Quenched free energy of a disordered Ising chain in a field

Ising spins ± sit on an infinite chain. A step adds a spin, with weight x if it equals the last one, times u if it is + or v if it is −. Steps are independently of type A with (u, v) = (4, 1) or B with (u, v) = (3, 4), equally likely, and x = 3 throughout. Bound γ = lim ⟨ln Z⟩/N = −βf per step.

Bounds are rounded outwards (lower ones down, upper ones up), as are the least and greatest ratios below. Gaps come from the printed numbers.

The state is the last spin, + or −. From the old state (row) to the new (column), the transfer matrices are A = [12 1; 4 3] and B = [9 4; 3 12].

By Jensen, averaging Z itself bounds γ from above: (1/2)A + (1/2)B = [21 5; 7 15]/2 has the characteristic polynomial λ² − 18λ + 70 and top eigenvalue 9 + √11 ≈ 12.3166, so γ ≤ 2.5110. Multiplying each type's matrix by some c > 0 only adds ⟨ln c⟩ to γ, but can improve this annealed bound (Morita). Annealing shifts the types' frequencies to 0.470 and 0.530, and c = (10, 9) counters that. It gives [201 46; 67 138]/2, with eigenvalue (339 + √16297)/4 ≈ 116.6649, and subtracting (1/2) ln 10 + (1/2) ln 9 leaves γ ≤ 2.5095. Such weights on runs of 2, 3 and 4 steps give 2.50823, 2.508014 and 2.5079760. From below, ln Z is convex in the entries' logarithms, so each entry may be replaced by its geometric mean: [10.3923 2; 3.46410 6] has eigenvalue 11.6242, and γ ≥ 2.4530.

End the product of matrices with the column e = (2, 1), which doesn't change γ. A step M after the k steps W multiplies Z by a weighted mean of the ratios of WMe's components to We's, whatever came earlier. So the mean logarithms of the least and greatest ratio bound γ.
k = 0: Ae = (25, 11): 11 to 25/2; Be = (22, 18): 11 to 18. So ln 11 ≤ γ ≤ (1/2) ln(25/2) + (1/2) ln 18, or 2.397 ≤ γ ≤ 2.709.
k = 1: AAe = (311, 133): 133/11 to 311/25; ABe = (282, 142): 282/25 to 142/11; BAe = (269, 207): 23/2 to 269/22; BBe = (270, 282): 135/11 to 47/3. So (1/4) ln(133/11) + (1/4) ln(282/25) + (1/4) ln(23/2) + (1/4) ln(135/11) ≤ γ ≤ (1/4) ln(311/25) + (1/4) ln(142/11) + (1/4) ln(269/22) + (1/4) ln(47/3), or 2.466 ≤ γ ≤ 2.584.
k = 2: AAAe = (3865, 1643): 12.353 to 12.428; AABe = (3526, 1554): 11.337 to 222/19; ABAe = (3435, 1697): 11.950 to 1145/94; ABBe = (3522, 1926): 587/47 to 963/71; BAAe = (3331, 2529): 281/23 to 12.383; BABe = (3106, 2550): 11.546 to 850/69; BBAe = (3249, 3291): 1097/94 to 361/30; BBBe = (3558, 4194): 593/45 to 699/47. The unrounded ratios give 2.491 ≤ γ ≤ 2.538.
k = 3: AAAAe = (48023, 20389): 12.409 to 12.426; AAABe = (43866, 18766): 11.349 to 11.422; AABAe = (42917, 18831): 12.117 to 12.172; AABBe = (44190, 19866): 12.532 to 473/37; ABAAe = (42501, 20911): 12.322 to 12.373; ABABe = (39822, 20074): 11.593 to 11.830; ABBAe = (42279, 22869): 11.873 to 12.005; ABBBe = (46890, 26814): 13.313 to 13.923; BAAAe = (41357, 31311): 12.380 to 12.416; BAABe = (37950, 29226): 11.392 to 11.557; BABAe = (37703, 30669): 12.027 to 12.139; BABBe = (39402, 33678): 12.685 to 13.208; BBAAe = (40095, 40341): 12.257 to 12.341; BBABe = (38154, 39918): 11.743 to 12.130; BBBAe = (42405, 49239): 11.740 to 11.919; BBBBe = (48798, 61002): 13.715 to 14.546. The unrounded ratios give 2.501 ≤ γ ≤ 2.520.

Gaps are relative to the plain annealed bound's excess over the last row's midpoint, 0.0030.
k | sequences | γ ≥ | γ ≤ | gap | time
3 | 16 | 2.501 | 2.520 | 633% | <0.01 s
4 | 32 | 2.5053 | 2.5127 | 247% | <0.01 s
5 | 64 | 2.5069 | 2.5099 | 100% | <0.01 s
6 | 128 | 2.5075 | 2.5088 | 43% | <0.01 s
7 | 256 | 2.50780 | 2.50827 | 16% | <0.01 s
8 | 512 | 2.50790 | 2.50809 | 6.3% | <0.01 s
10 | 2,048 | 2.507957 | 2.507987 | 1.0% | 0.01 s
12 | 8,192 | 2.5079664 | 2.5079711 | 0.16% | 0.06 s
14 | 32,768 | 2.50796782 | 2.50796856 | 0.025% | 0.2 s

The periodic chain AB = [111 60; 45 52] grows at 2.4753 per step, below γ. Long pure stretches, with eigenvalues (15 + √97)/2 and (21 + √57)/2, give 2.5891, above γ.